Stretching zero-point energy of dibromochlorofluoromethane

Consider the 4 bonds of dibromochlorofluoromethane (SMILES FC(Cl)(Br)Br), leaving out all other motion: 1 and 2 are C–Br (1.963 Å, a = 1.64 Å⁻¹); 3 is C–F (1.331 Å, a = 2.18 Å⁻¹); 4 is C–Cl (1.776 Å, a = 1.77 Å⁻¹). With Δrᵢ a bond's extension and aᵢ its Morse parameter, let xᵢ = aᵢΔrᵢ ∈ ℝ, pᵢ = −i∂/∂xᵢ and yᵢ = 1 − exp(−xᵢ). Wilson's kinetic matrix and B3LYP/def2-SVP force constants, rounded and without couplings under 0.4%, give symmetric matrices g and f. In cm⁻¹, H = p·gp + y·fy, with

p·gp = 4.35(p₁² + p₂²) + 10.9p₃² + 5.91p₄² − 2.6p₁p₂ − 3.1(p₁p₃ + p₂p₃) − 2.9(p₁p₄ + p₂p₄) − 3.5p₃p₄,
y·fy = 22100(y₁² + y₂²) + 33000y₃² + 24700y₄² + 5900y₁y₂ + 7300(y₁y₃ + y₂y₃) + 6400(y₁y₄ + y₂y₄) + 8000y₃y₄.

Bound its lowest eigenvalue E. All claims are about this model, not about experiment.

Bounds, including any figure marked "at least", are rounded outwards (lower ones down, upper ones up); within lower bounds, ε and d·η/2 are rounded up, and the bonds' energies down, while the full N is shrunk slightly. The percentages below come from the printed numbers.

Uncoupled, each bond would be a Morse oscillator with energy √(gᵢᵢfᵢᵢ) − gᵢᵢ/4, in all 2·308.969 + 597.025 + 380.592 = 1595.555. Since |2gᵢⱼpᵢpⱼ| ≤ ε(gᵢᵢpᵢ² + gⱼⱼpⱼ²) for ε = |gᵢⱼ|/√(gᵢᵢgⱼⱼ), and likewise for f, paying for the cross terms leaves the shares (0.189, 0.189, 0.329, 0.209) of the gᵢᵢ and (0.593, 0.593, 0.587, 0.585) of the fᵢᵢ. So E ≥ 2·103.59 + 262.66 + 133.28 = 603.12, and with one quantum in bond 1 the next level is at least 809.08.

Completing a square with any vector field F(x) gives p·gp ≥ div F − F·g⁻¹F. Take F = N(y − η) for a matrix N with diagonal d, so that div F = Σdᵢ(1 − yᵢ), and put η = f⁻¹d/2. What remains is a quadratic form, and

E ≥ tr N − d·η/2 whenever f − Nᵀg⁻¹N ⪰ 0.

For N = diag(156.7, 156.7, 409, 211.4) that matrix has the pivots 12200, 11600, 5750, 59.1, and E ≥ 933.8 − 1.73. The choice N = √(gf) makes the matrix vanish. Its trace is half the sum of the harmonic frequencies 381.9, 657.9, 764.4, 1173.7, which before their rounding is at least 1488.88. It has d = (276.57, 276.57, 583.13, 352.62) and η = (0.00381, 0.00381, 0.00739, 0.00495), whose unrounded values give d·η/2 ≤ 4.09. A rounded version that passes the test exactly is N = [276.56, −52.36, −60.51, −57.07; −52.36, 276.56, −60.51, −57.07; −6.32, −6.32, 583.12, −10.97; −41.84, −41.84, −53.17, 352.61], which gives 1484.76.

From above, take the product of exp(−bᵢ(1 − mᵢ)xᵢ + bᵢyᵢ), with b = (71.28, 71.28, 55.02, 64.65) and means ⟨y⟩ = m = (0.00441, 0.00441, 0.00746, 0.00538). Its energy is 796.34 (kinetic) + 796.33 (variances) + 4.63 (m·fm). Ritz's method multiplies it by polynomials in y. Each distance below is to the best opposite bound, 1484.79 or 1485.16, relative to the anharmonic correction 4.09.

method | bound | distance | time
N diagonal | ≥ 932.07 | 13500% | 30 ms
N full (16 entries) | ≥ 1484.79 | 9.0% | 5 ms
degree 0 (1 function) | ≤ 1597.3 | 2750% | 20 ms
degree 2 (15 functions) | ≤ 1505.9 | 516% | 30 ms
degree 4 (70 functions) | ≤ 1489.8 | 122% | 30 ms
degree 6 (210 functions) | ≤ 1486.3 | 37% | 40 ms
degree 8 (495 functions) | ≤ 1485.42 | 15% | 40 ms
degree 12 (1820 functions) | ≤ 1485.17 | 9.3% | 90 ms
degree 16 (4845 functions) | ≤ 1485.16 | 9.0% | 200 ms

Temple's inequality cannot start, since 809.08 is 676 below the trial energy. So 1484.79 ≤ E ≤ 1485.16 for dibromochlorofluoromethane, and the uncoupled value is too high by at least 110.

Forcing some entries of N to zero, and maximizing its trace again, shows what the 4 kinds of pair with the largest |NᵢⱼNⱼᵢ| are worth; the loss is the fall in the lower bound. Couplings are relative to the geometric mean of the diagonal, and the correlation of the y's is the Ritz state's.

pairs | bonds | in g | in f | correlation | loss
(1,2) | C–Br, C–Br | −0.299 | 0.133 | −0.238 | 89
(1,4) (2,4) | C–Br, C–Cl | −0.286 | 0.137 | −0.221 | 140
(3,4) | C–F, C–Cl | −0.218 | 0.140 | −0.163 | 55
(1,3) (2,3) | C–Br, C–F | −0.225 | 0.135 | −0.162 | 110

Gaps and ratios use the printed bounds unless stated. Intermediate decimals and uncertified values are each rounded from full precision. The final lower bound is that of the full N, kept to eight decimals. The rounded N that is printed proves less.